Quantum bond vibrations in an acyclic C₁₄H₁₆⁺ skeleton

In a Su–Schrieffer–Heeger model without Coulomb terms, 13 π electrons in all, each of spin ½, move on 14 carbon atoms, bonded along 1–2–3–4–5–6–7–8–9, 3–14, 4–12–13, 6–11, 7–10. The one-electron matrix h has −t on each of the 13 bonds, and each t is the coordinate of its own untruncated oscillator, with the potential (t − 1)²/κ and the quantum ω. In units of an unstrained bond's hopping, κ = 1 and ω = 0.05. Enclose the ground energy E, counted from the free oscillators' zero-point energy.

Bounds are rounded outwards (lower ones down, upper ones up), and both terms of a bond's energy are rounded so as to lower it. The tables' gaps come from the printed numbers.

At t = 1, det(x + h) = x¹⁴ − 13x¹² + 62x¹⁰ − 136x⁸ + 144x⁶ − 71x⁴ + 15x² − 1. The occupied Hückel levels are −2.228, −1.949, −1.393, −1.155, −0.712, −0.580, −0.347, the last singly, which before rounding give −16.380. A Lewis structure that doubles 1–2, 3–14, 4–5, 6–11, 7–10, 8–9, at t = 2, gives E ≤ −6·3 = −18.

At any geometry the electrons' energy is at least −tr|X| − μ, with X = h − μ, and tr|X| ≤ tr(A + XA⁻¹X)/2 for every matrix A > 0. That is quadratic in the t's, so H lies above a set of softened harmonic oscillators. For μ = 0 and a diagonal A, each atom adds −A/2. A bond gains −ct², with c the mean of 1/A on its two atoms, and its ground energy is −c/(1 − κc) + (ω/2)(√(1 − κc) − 1).
A = 2.4, as in McClelland's bound, gives E ≥ −14·1.2 − 13(0.7143 + 0.006) = −26.1639. Better, take A = 1.9 on the six atoms with one bond, 2.4 on the four atoms with two bonds and 2.8 on the four atoms with three bonds:
three bonds of type 1–2: c = 215/456, 1 − κc = 241/456, energy −0.8922 − 0.0069
three bonds of type 1–3: c = 235/532, 1 − κc = 297/532, energy −0.7913 − 0.0064
five bonds of type 2–3: c = 65/168, 1 − κc = 103/168, energy −0.6311 − 0.0055
two bonds of type 3–3: c = 5/14, 1 − κc = 9/14, energy −0.5556 − 0.005
So E ≥ −(6·1.9 + 4·2.4 + 4·2.8)/2 − 3·0.8991 − 3·0.7977 − 5·0.6366 − 2·0.5606 = −25.4946.

From above, relaxing the bonds to t = 1 + κp, with p the bond order, moves the levels to −3.42, −3.03, −2.38, −2.06, −1.47, −1.28, −0.72, at an elastic cost of 5.872. From the unrounded levels, that determinant gives E ≤ −22.142, and mixing in states with one phonon and one electron–hole pair gives E ≤ −22.167 (30 ms). The tables give upper minus lower bound relative to the upper bound's gain over Hückel, here 5.787. The choice A = |X|, with μ at the Fermi level, makes the inequality exact at one geometry, but here μ lies on the half-filled level, so |X| is singular. The first two rows are worked above, and the last bound is a separate certificate with a full matrix A.
A | E ≥ | gap
a number | −26.1639 | 69%
by number of bonds | −25.4946 | 58%
optimized (0.3 s) | −22.509 | 5.9%

The optimized A leaves frequencies of 0.05, 0.26, 0.34, 0.38, 0.46, 0.52, 0.53, 0.64, 0.67, 0.73, 0.74, 0.77, 0.78 times ω. Against the determinant it loses 0.367, 58% of that in the potential's minimum and 42% in zero-point energy, while the phonon admixture gains 0.025. Uncertified:
bonds | relaxed t | mean t in the lower bound
1–2 | 1.94 | 1.94
2–3 | 1.32 | 1.32
3–4 | 1.42 | 1.40
3–14 | 1.81 | 1.81
4–5 | 1.62 | 1.62
4–12 | 1.42 | 1.41
5–6 | 1.52 | 1.50
6–7 | 1.31 | 1.31
6–11 | 1.74 | 1.73
7–8 | 1.31 | 1.32
7–10 | 1.89 | 1.87
8–9 | 1.95 | 1.94
12–13 | 1.88 | 1.88

one change | range of relaxed t | E ≥, optimized A | E ≤ | gap
ω = 0.03 | as above | −22.449 | −22.157 | 5.1%
ω = 0.3 | as above | −23.200 | −22.276 | 16%
ω = 0.5 | as above | −23.675 | −22.347 | 22%
ω = 1 | as above | −24.731 | −22.492 | 37%
κ = 0.1 | 1.04 to 1.09 | −17.007 | −16.948 | 10%
κ = 0.2 | 1.07 to 1.18 | −17.612 | −17.519 | 8.2%
κ = 0.3 | 1.11 to 1.28 | −18.216 | −18.092 | 7.2%
κ = 1.2 | 1.35 to 2.15 | −23.763 | −23.348 | 6.0%
κ = 1.5 | 1.41 to 2.44 | −25.664 | −25.129 | 6.1%